Two-electron density-matrix bounds for triplet PtS, (16e, 10o)

The bond length is set to 2.08 Å. H is the Coulomb Hamiltonian of 16 electrons in the 10 natural orbitals of a ³A₂ CASSCF/def2-SVP (core potential on Pt) solution, with 9 inner orbitals (5 a₁, 2 b₁, 2 b₂) kept full. This finite model is defined by its integrals in double precision, and its lower bounds say nothing about the continuum.

Orbitals (C2v labels; main atomic weights):
1 (a₁): S 3sσ
2 (a₁), 3 (a₂): Pt 5dδ
4 (a₁): mixed σ; Pt 5d 56%, Pt 6s 30%
5 (a₁): σ; S 3p 65%, Pt 5d 27%
6 (b₁), 7 (b₂): π; Pt 5d 58%, S 3p 42%
8 (b₁), 9 (b₂): π*; S 3p 58%, Pt 5d 42%
10 (a₁): σ*; Pt 6s 57%, S 3p 22%

The determinant Φ with occupations |2222222110⟩ and unpaired spins up lies at −515.7747 hartree. E is H's lowest triplet eigenvalue, in millihartree (mEh) from there, and −E will be called the correlation energy. How closely does each positivity condition bound E, and what does it forbid?

Energy bounds are rounded outwards (lower ones down, upper ones up). The gaps and percentages that follow come from the printed numbers, and are rounded down where marked ≥.

⟨H⟩ is linear in the one- and two-electron density matrices (the moments), so its minimum under conditions that every state obeys is a lower bound, here certified in interval arithmetic. The minimizing moments are called the optimum. With annihilators a, occupations n = a†a and their total N, ⟨B†B⟩ ≥ 0 for any linear combination B of monomials aa (D), a†a† (Q) or a†a (G). For aaa (T1) or a†aa (T2), the three-electron terms cancel in ⟨B†B + BB†⟩ ≥ 0. T2′ is ⟨B†B + CC†⟩ ≥ 0, where C is of type a†aa and B adds single annihilators to it. The moments are averaged over the triplet (Ψ's below, too), and obey the sum rules ⟨S²⟩ = 2 and ⟨X(N − 16)⟩ = 0 for X = 1 or a†a. So the 16 electrons form 35 singlet and 85 triplet pairs, and the 4 holes 2 and 4. The 755 distinct moments fill blocks of these sizes.
operators | A₁ | A₂ | B₁ | B₂
D, Q, spin 0 | 22 | 9 | 12 | 12
D, Q, spin 1 | 12 | 9 | 12 | 12
G, spin 0 | 34 | 18 | 24 | 24
G, spin 1 | 34 | 18 | 24 | 24
T1, spin 1/2 | 93 | 73 | 82 | 82
T1, spin 3/2 | 24 | 32 | 32 | 32
T2, spin 1/2 | 284 | 220 | 248 | 248
T2, spin 3/2 | 117 | 105 | 114 | 114

H couples Φ by V = 105 mEh to a function with occupations |2222211220⟩ that lies Δ = 303 above it, so those two alone reach about Δ/2 − √(V² + Δ²/4) = −33. Full CI (252 ³A₂ functions) gives a state Ψ with the leading weights |2222222110⟩ 0.912, |2222211220⟩ 0.042, |2222112211⟩ 0.014, |2222121121⟩ 0.014, |2222022112⟩ 0.0049, |2220222112⟩ 0.0027 and occupations 1.999, 1.997, 1.997, 1.993, 1.957, 1.939, 1.939, 1.061, 1.061, 0.056. Ψ proves E ≤ −65.935 and is numerically exact, so a lower bound's gap to that is its own slack. Among cheaper upper bounds, CISD (79 functions) gives −62.1 and CISDT (197 functions) gives −63.7, with excitations counted by orbital occupations.

In the ladder, Pauli caps each spin orbital at one electron. An eigenvalue is the least value of a condition's mean square over B with coefficients of norm 1, and the last column has those below −10⁻⁵ of the next two conditions, at each optimum.
conditions | E ≥ | gap | gap over −E | seconds | eigenvalues
D | −17051 | 16985.065 | 25760% | 0.1 | Q −7.0, G −56
D+Pauli | −13481 | 13415.065 | 20346% | 0.2 | Q −1.0, G −13
DQ | −277 | 211.065 | 320% | 0.2 | G −0.43, T1 −0.17
DG | −163.9 | 97.965 | 149% | 0.3 | Q −0.35, T1 −0.31
DQG | −72.06 | 6.125 | 9.3% | 0.3 | T1 −0.0050, T2 −0.011
DQG+T1 | −71.85 | 5.915 | 9.0% | 0.8 | T2 −0.0075, T2′ −0.010
DQG+T2 | −67.98 | 2.045 | 3.1% | 7.6 | T2′ −0.0025
DQG+T1+T2 | −67.98 | 2.045 | 3.1% | 8.4 | T2′ −0.0025
DQG+T1+T2′ | −66.890 | 0.955 | 1.4% | 8.9 | –

D alone lets orbital 1 [S 3sσ] hold 6.86 electrons, and Pauli closes 21% of the D gap.

The D+Pauli optimum violates Q, for example on orbital 2 [Pt 5dδ]. For B = a†₂↑a†₂↓, B†B = (1−n₂↑)(1−n₂↓) = 1 − n₂↑ − n₂↓ + n₂↑n₂↓ has the rounded mean 0.000 in Ψ, but −1.000 in that optimum. In all, Q closes 98% of the D+Pauli gap. Imposing this inequality alone gives E ≥ −13452, or 0.2% of the gain from Q.

The DQ optimum violates G, for example on orbital 10 [σ*]. For B = a†₁₀↑a₁₀↓, B†B = (1−n₁₀↑)n₁₀↓ = n₁₀↓ − n₁₀↑n₁₀↓ has the mean 0.017 in Ψ, but −0.095 in that optimum. In all, G closes 97% of the DQ gap. Imposing this inequality alone gains next to nothing.

The DG optimum violates Q, for example on orbitals 6 [π] and 8 [π*]. Take B₁ = a†₈↑a†₈↓ and B₂ = a†₆↑a†₆↓.
rounded mean of | Ψ | DG
B₁†B₁ = (1−n₈↑)(1−n₈↓) = 1 − n₈↑ − n₈↓ + n₈↑n₈↓ | 0.000 | 0.033
B₂†B₂ = (1−n₆↑)(1−n₆↓) = 1 − n₆↑ − n₆↓ + n₆↑n₆↓ | 0.000 | 0.032
B₁†B₂ = a₈↓a₈↑a†₆↑a†₆↓ = a†₆↑a†₆↓a₈↓a₈↑ | 0.000 | −0.157
In the last column the cross term's size exceeds the Cauchy–Schwarz limit √(0.033×0.032) = 0.032. For B = B₁ + B₂, ⟨B†B⟩ = 0.033 + 0.032 − 2×0.157 = −0.249, against 0.000 in Ψ. In all, Q closes 94% of the DG gap. Imposing this 2×2 block alone gives E ≥ −159.4, or 4.9% of the gain from Q. All of Q on these 2 orbitals gives E ≥ −154.6, or 10% of that gain.

The DQG optimum violates T1, for example on orbitals 4 [mixed σ], 5 [σ], 8, 9 [π*] and 10 [σ*]. Take B₁ = a₅↑a₄↓a₄↑, B₂ = a₈↓a₈↑a₅↑, B₃ = a₉↓a₉↑a₅↑ and B₄ = a₁₀↓a₁₀↑a₅↑ (braces are anticommutators).
rounded mean of | Ψ | DQG
{B₁†, B₁} = n₄↑n₄↓n₅↑ + (1−n₄↑)(1−n₄↓)(1−n₅↑) = 1 − n₄↑ − n₄↓ − n₅↑ + n₄↑n₄↓ + n₄↑n₅↑ + n₄↓n₅↑ | 0.9741 | 0.9681
{B₂†, B₂} = n₅↑n₈↑n₈↓ + (1−n₅↑)(1−n₈↑)(1−n₈↓) | 0.0521 | 0.0662
{B₃†, B₃} = n₅↑n₉↑n₉↓ + (1−n₅↑)(1−n₉↑)(1−n₉↓) | 0.0521 | 0.0662
{B₄†, B₄} = n₅↑n₁₀↑n₁₀↓ + (1−n₅↑)(1−n₁₀↑)(1−n₁₀↓) | 0.0043 | 0.0103
{B₁†, B₂} = [n₅↑ + (1−n₅↑)]a†₄↑a†₄↓a₈↓a₈↑ = a†₄↑a†₄↓a₈↓a₈↑ | 0.0000 | 0.0010
{B₁†, B₃} = [n₅↑ + (1−n₅↑)]a†₄↑a†₄↓a₉↓a₉↑ = a†₄↑a†₄↓a₉↓a₉↑ | 0.0000 | 0.0010
{B₁†, B₄} = [n₅↑ + (1−n₅↑)]a†₄↑a†₄↓a₁₀↓a₁₀↑ = a†₄↑a†₄↓a₁₀↓a₁₀↑ | −0.0507 | −0.0841
{B₂†, B₃} = [n₅↑ + (1−n₅↑)]a†₈↑a†₈↓a₉↓a₉↑ = a†₈↑a†₈↓a₉↓a₉↑ | −0.0003 | 0.0000
{B₂†, B₄} = [n₅↑ + (1−n₅↑)]a†₈↑a†₈↓a₁₀↓a₁₀↑ = a†₈↑a†₈↓a₁₀↓a₁₀↑ | 0.0002 | −0.0114
{B₃†, B₄} = [n₅↑ + (1−n₅↑)]a†₉↑a†₉↓a₁₀↓a₁₀↑ = a†₉↑a†₉↓a₁₀↓a₁₀↑ | 0.0002 | −0.0114
For B = B₁ + 2B₂ + 2B₃ + 10B₄, the last column gives ⟨B†B + BB†⟩ = 0.9681 + 4×0.0662 + 4×0.0662 + 100×0.0103 + 4×0.0010 + 4×0.0010 − 20×0.0841 + 8×0.0000 − 40×0.0114 − 40×0.0114 = −0.0583, against 0.8205 in Ψ. In all, T1 closes 3.4% of the DQG gap. Imposing this 4×4 block alone gains next to nothing. All of T1 on these 5 orbitals gives E ≥ −72.03, or 14% of the gain from T1.

The DQG optimum violates T2, for example on orbitals 5 [σ] and 10 [σ*]. For B = a†₁₀↓a₁₀↑a₅↑, {B†, B} = n₅↑n₁₀↑(1−n₁₀↓) + (1−n₅↑)(1−n₁₀↑)n₁₀↓ = n₁₀↓ + n₅↑n₁₀↑ − n₅↑n₁₀↓ − n₁₀↑n₁₀↓ has the mean 0.003 in Ψ, but −0.002 in that optimum. In all, T2 closes 67% of the DQG gap. Imposing this inequality alone gives E ≥ −72.00, or 1.5% of the gain from T2. All of T2 on these 2 orbitals gives E ≥ −71.99, or 1.7% of that gain.

T2 closes 65% of the DQG+T1 gap. Its eigenvalue −0.0075 at that optimum belongs to B = 0.39 a†₈↓a₁₀↑a₆↓ − 0.39 a†₉↓a₁₀↑a₇↓ + 0.36 a†₈↑a₁₀↑a₆↑ − 0.36 a†₉↑a₁₀↑a₇↑ + 0.24 n₅↓a₁₀↑ + …

T2′ closes 53% of the DQG+T1+T2 gap. Its eigenvalue −0.0025 at that optimum belongs to B = 0.84 a₁₀↑ − 0.12 n₅↓a₅↑ + 0.12 a†₈↓a₆↓a₅↑ − 0.12 a†₉↓a₇↓a₅↑ − 0.11 a†₅↓a₅↑a₄↓ + …

The optima's moments, here and above, are uncertified. In this selection, n with no arrow counts both spins, and S is an orbital's spin.
rounded mean of | Ψ | DQG+T1+T2′ | DQG+T1 | DQG | DQ
n₁ | 1.999 | 1.999 | 1.998 | 1.998 | 1.989
n₂, n₃ | 1.997 | 1.997 | 1.993 | 1.994 | 1.853
n₄ | 1.993 | 1.989 | 1.986 | 1.984 | 1.924
n₅ | 1.957 | 1.953 | 1.949 | 1.948 | 1.686
n₆, n₇ | 1.939 | 1.938 | 1.932 | 1.931 | 1.816
n₈, n₉ | 1.061 | 1.064 | 1.074 | 1.076 | 1.338
n₁₀ | 0.056 | 0.061 | 0.068 | 0.068 | 0.386
a†₁₀↑a†₁₀↓a₅↓a₅↑ | −0.076 | −0.078 | −0.092 | −0.094 | −0.300
a†₁₀↑a†₁₀↓a₄↓a₄↑ | −0.051 | −0.054 | −0.078 | −0.084 | −0.064
a†₁₀↑a†₁₀↓a₁↓a₁↑ | −0.018 | −0.019 | −0.024 | −0.023 | −0.018
S₈·S₉ | 0.230 | 0.228 | 0.224 | 0.224 | −0.056
S₅·S₁₀ | −0.021 | −0.020 | −0.020 | −0.020 | −0.010

So −66.890 ≤ E ≤ −65.935. CISD provably holds at least 62.1/72.06 ≥ 86.1% of the correlation energy by DQG, and 62.1/66.890 ≥ 92.8% by DQG+T1+T2′.